Density-matrix conditions for a C₁₂H₁₂ hydrocarbon with one octagon in the Pariser–Parr–Pople model

The molecule is C₁₂H₁₂, with the SMILES C=C1C=CC(=C)C(=C)C=CC1=C. Its 12 carbons, numbered in that order, have one π orbital each, and the 12 bonds are 1–2–3–4–5–6, 7–8, 9–10–11–12, 2–11, 5–7 and 7–9. The Hamiltonian is H = −t Σ hᵢⱼ + U Σ nᵢ↑nᵢ↓ + Σ Vᵢⱼ(nᵢ − 1)(nⱼ − 1), where hᵢⱼ = Σσ (c†ᵢσ cⱼσ + h.c.) hops along a bond. Here t = 2.4 eV and U = 11.26 eV. The geometry is idealized as flat, with bonds of 1.4 Å, regular rings and radial bonds from the rings. The last sum has each pair of atoms once. At r Å apart, Vᵢⱼ is Ohno's form U/√(1 + (Ur/14.4)²) rounded to 0.01 eV, which at the shortest distances gives 7.59 eV at 1.40 Å, 5.42 eV at 2.33 Å and 5.17 eV at 2.472 Å.

We bound E₀, the lowest energy of this finite lattice model with 12 π electrons and any spin, by minimizing ⟨H⟩ under conditions that every two-electron density matrix obeys. The dual solutions are verified in interval arithmetic.

Bounds are rounded outwards (lower ones down, upper ones up). Gaps, gains and their percentages come from the printed numbers.

The Hückel levels are ±5.393, ±4.511, ±3.677, ±1.925, ±1.332 and ±0.834 eV, so 12 free electrons close a shell below a gap of 1.668 eV. The best determinant found, which breaks spin symmetry with |n↑ − n↓| up to 0.50, gives E₀ ≤ −23.078 eV and a Lanczos vector of spin 0 over 853,776 determinants gives E₀ ≤ −25.018 eV, a correlation energy of 1.940 eV.

Averaged over spin rotations and the four permutations of the atoms that preserve H, the one- and two-electron density matrices have 1428 distinct entries, which fix ⟨H⟩ and are tied by ⟨Σnᵢ⟩ = 12 and ⟨c†c(Σnᵢ − 12)⟩ = 0. Condition D asks for ⟨A†A⟩ ≥ 0 for every combination A of products cc, which gives blocks of 78 singlet and 66 triplet pairs. Alone, it lets all 66 electron pairs take the ground state of two electrons with the one-body terms divided by 11, after the products of charges are expanded. That energy is at least −7.0194 eV for a singlet and −7.0184 eV for a triplet, so E₀ ≥ 304.52 + 66×(−7.0194) = −158.7604 eV. This puts 5.81 electrons in one orbital.

Q does the same for c†c†, and G for c†c less a constant, with 144 charge and 144 spin operators. T1 and T2 ask for ⟨A†A + AA†⟩ ≥ 0 with A made of ccc or of c†cc, in which three-electron terms cancel. Here their terms lie on at most two atoms or on one of the 16 connected triples. Symmetry splits the blocks further.

conditions | largest block | seconds | E₀ ≥ | gap/correlation energy
DQ | 24 | 3.1 | −101.241 | 3929%
DG | 36 | 15 | −25.414 | 20%
DQG | 36 | 18 | −25.371 | 18%
DQG + T1 | 41 | 20 | −25.343 | 17%
DQG + T2 terms within a bond | 36 | 17 | −25.371 | 18%
DQG + T2 terms on any two atoms | 102 | 22 | −25.291 | 14%
DQG + T1 + T2 | 126 | 35 | −25.234 | 11%

The optima found violate the missing conditions by these lowest eigenvalues, for A with a unit vector of coefficients over distinct products of spin orbitals.

optimum | Q (singlet, triplet) | G (charge, spin) | T1 (spin ½, 3/2) | T2 (spin ½, 3/2)
D | −4.7, −4.7 | −28, −29 | −4.7, −1.9 | −17, −16
DQ | imposed | −5.0, −3.6 | −0.50, −0.50 | −5.0, −2.2
DG | −0.042, −0.011 | imposed | −0.013, −0.0014 | −0.019, −0.0060
DQG | imposed | imposed | −0.0030, −0.00091 | −0.011, −0.0047
DQG + T1 | imposed | imposed | imposed | −0.011, −0.0037

A most violated T2 operator at the DQG optimum has 0.4%, 95.0% and 4.6% of its weight on one, two and three atoms. Of the 0.137 eV that T1 and T2 gain together, T1 alone brings 20% and T2 within bonds 0%. Taking one block out of DQG lowers its unrounded bound (in eV) by 60.809 for G's charge block, 0.441 for G's spin block, 0.031 for D's singlets, 0.031 for Q's singlets, 0.005 for D's triplets and 0.005 for Q's triplets. Some of the uncertified optimal moments compare with the symmetry-averaged trial state's as follows.

moment | DQ | DQG | all five | trial state
⟨n₁↑n₁↓⟩ | 0.000 | 0.139 | 0.145 | 0.151
⟨n₂↑n₂↓⟩ | 0.000 | 0.185 | 0.194 | 0.196
⟨n₃↑n₃↓⟩ | 0.000 | 0.167 | 0.173 | 0.177
⟨h₁₂⟩ | 0.000 | 1.524 | 1.542 | 1.587
⟨h₂₃⟩ | 0.000 | 0.798 | 0.785 | 0.751
⟨h₂,₁₁⟩ | 0.000 | 0.699 | 0.696 | 0.663
⟨h₃₄⟩ | 0.000 | 1.524 | 1.543 | 1.580
⟨S₁·S₂⟩ | 0.000 | −0.372 | −0.367 | −0.376
⟨S₂·S₃⟩ | 0.000 | −0.121 | −0.105 | −0.091
⟨S₂·S₁₁⟩ | 0.000 | −0.089 | −0.080 | −0.066
⟨S₃·S₄⟩ | 0.000 | −0.370 | −0.369 | −0.375
natural occupation 5 | 1.000 | 1.838 | 1.840 | 1.861
natural occupation 6 | 1.000 | 1.759 | 1.774 | 1.814
natural occupation 7 | 1.000 | 0.241 | 0.226 | 0.186
natural occupation 8 | 1.000 | 0.162 | 0.160 | 0.139

As the electron number N varies, the first three rungs give these lower bounds.

N | best determinant | trial spin | E₀ ≤ | DQ | DG | DQG | last gap/correlation energy
10 | −23.153 | 0 | −24.467 | −72.486 | −25.370 | −25.216 | 57%
11 | −25.044 | 1/2 | −26.881 | −88.913 | −27.968 | −27.820 | 51%
12 | −23.078 | 0 | −25.018 | −101.241 | −25.414 | −25.371 | 18%
13 | −13.784 | 1/2 | −15.621 | −77.653 | −16.942 | −16.560 | 51%
14 | −0.633 | 0 | −1.947 | −49.966 | −3.353 | −2.696 | 57%